A spin-4 Bose gas with collision energies 6, 2, 4, 0, 7: bounds for all particle numbers

N bosons of spin f = 4 share one spatial mode, so each has 9 states. With n_F the number of pairs of total spin F = 0, 2, 4, 6, 8,
H = 6 n₀ + 2 n₂ + 4 n₄ + 7 n₈.
Bound the ground-state energy E_N for every N, and the energy per pair e = lim 2E_N/N².

Bounds are rounded outwards (lower ones down, upper ones up). Gaps and percentages come from the printed numbers.

The energy per pair is linear in the fractions x_F of pairs with each F, and any condensate bounds it from above. In one Zeeman state the x_F are squared Clebsch–Gordan coefficients, and the energies are about 7 for |4⟩, 3.733 for |3⟩, 4.274 for |2⟩, 3.893 for |1⟩ and 4.268 for |0⟩. The lowest has x = (0, 0, 0, 7/15, 8/15). Among all superpositions of two Zeeman states, the following have the two lowest interior minima. The state √p |3⟩ + √(1 − p) |−2⟩ has (56/15) p² + (3056/715) (1 − p)² + (5626/2145) p(1 − p), which is 45371/17160 ≤ 2.644 at p = 11/20. The state √p |3⟩ + √(1 − p) |−1⟩ has at most (56/15) p² + 3.8935 (1 − p)² + (460/143) p(1 − p), which is at most 2.710 at p = 0.518. Varying all 9 amplitudes gives e ≤ 2.585, with x ≈ (0.001, 0.201, 0.103, 0.443, 0.252).

For k = 1, …, 8, the rank-k multipole's square, N + 2 Σ R_k(F) n_F with the 6j symbol R_k(F) = 9{4 4 F; 4 4 k}, isn't negative. So G_k = Σ R_k(F) x_F ≥ −1/(N − 1), which tends to 0. Minimizing over the x_F under such conditions bounds e from below. Start from e ≥ 0 at x₆ = 1, and each time impose the violated one that gains most. Only the closest runners-up are named, and bounds come from the unrounded minima.
1. G₃ = (−770 x₀ − 167 x₂ + 365 x₄ − 119 x₆ + 196 x₈)/770 is −0.155 there. Imposing G₃ ≥ 0 gives e ≥ 0.983, at x₄ = 119/484 and x₆ = 365/484. In its place, G₂ (which was −0.51) would give 0.945.
2. G₂ = (1540 x₀ + 883 x₂ − 230 x₄ − 791 x₆ + 784 x₈)/1540 is −0.424 there. Imposing G₂ ≥ 0 gives e ≥ 1.888, at x₂ ≈ 0.378, x₄ ≈ 0.283 and x₆ ≈ 0.339. In its place, G₁ (which was −0.085) would give 1.321.
3. G₁ = (−20 x₀ − 17 x₂ − 10 x₄ + x₆ + 16 x₈)/20 is −0.446 there. Imposing G₁ ≥ 0 gives e ≥ 2.571, at x₂ ≈ 0.202, x₄ ≈ 0.103, x₆ ≈ 0.444 and x₈ ≈ 0.251. In its place, G₆ (which was −0.021) would give 1.953.
All 8 now hold. As Σ x_F = 1,
6 x₀ + 2 x₂ + 4 x₄ + 7 x₈ = 1103/429 + (1114/195) G₃ + (134/39) G₂ + (3286/2145) G₁ + (1035/143) x₀,
so for every N, (1103/429) N(N − 1) − (4582/429) N ≤ 2E_N ≤ 2.585 N(N − 1).

Unrounded, the best condensate has G₁ ≈ 0, G₂ ≈ 0.0015, G₃ ≈ 0, G₄ ≈ 0.13, G₅ ≈ 0.25, G₆ ≈ 0.030, G₇ ≈ 0.11, G₈ ≈ 0.12. With its energy rounded up to 2.585, the excess of 0.014 over 2.571 comes from the certificate's terms (multiplier times value in the unrounded state), led by (1035/143)·0.00117 for x₀ (60%) and (134/39)·0.00154 for G₂ (38%). The other 2% is rounding.

Any q of the bosons have at least the q-particle ground energy, so that energy per pair also bounds e. It can be taken for the plain H, or after subtracting the best multiples of the G_k.
q | levels | e ≥, plain | e ≥, with G_k | gap | time
2 | 5 | 0.000 | 2.571 | 1.2% | <1 ms
3 | 13 | 0.831 | 2.571 | 1.2% | 80 ms
4 | 33 | 1.223 | 2.571 | 1.2% | 0.2 s
6 | 151 | 1.661 | 2.571 | 1.2% | 0.3 s
8 | 526 | 1.947 | 2.571 | 1.2% | 0.9 s
Gaps are shares of 19/5 − 2.585, the gain over the mean pair energy. So 2.571 ≤ e ≤ 2.585. With the energy capped at that upper bound, the linear program proves that the optimal condensate has x₀ ≤ 0.002 and a spin per boson, √(20 G₁), of at most 0.43.

At finite N, the bounds on E_N are:
N | ≥ (same certificate) | ≥ (linear program at this N) | ≤ (diagonalization) | ≤ (condensate)
6 | 6.5 | 9.1 | 25.0 | 38.8
8 | 29.2 | 29.3 | 54.6 | 72.4
9 | 44.4 | 44.4 | 71.2 | 93.1
12 | 105.6 | 105.6 | 142.6 | 170.7
16 | 223.0 | 223.0 | 272.2 | 310.2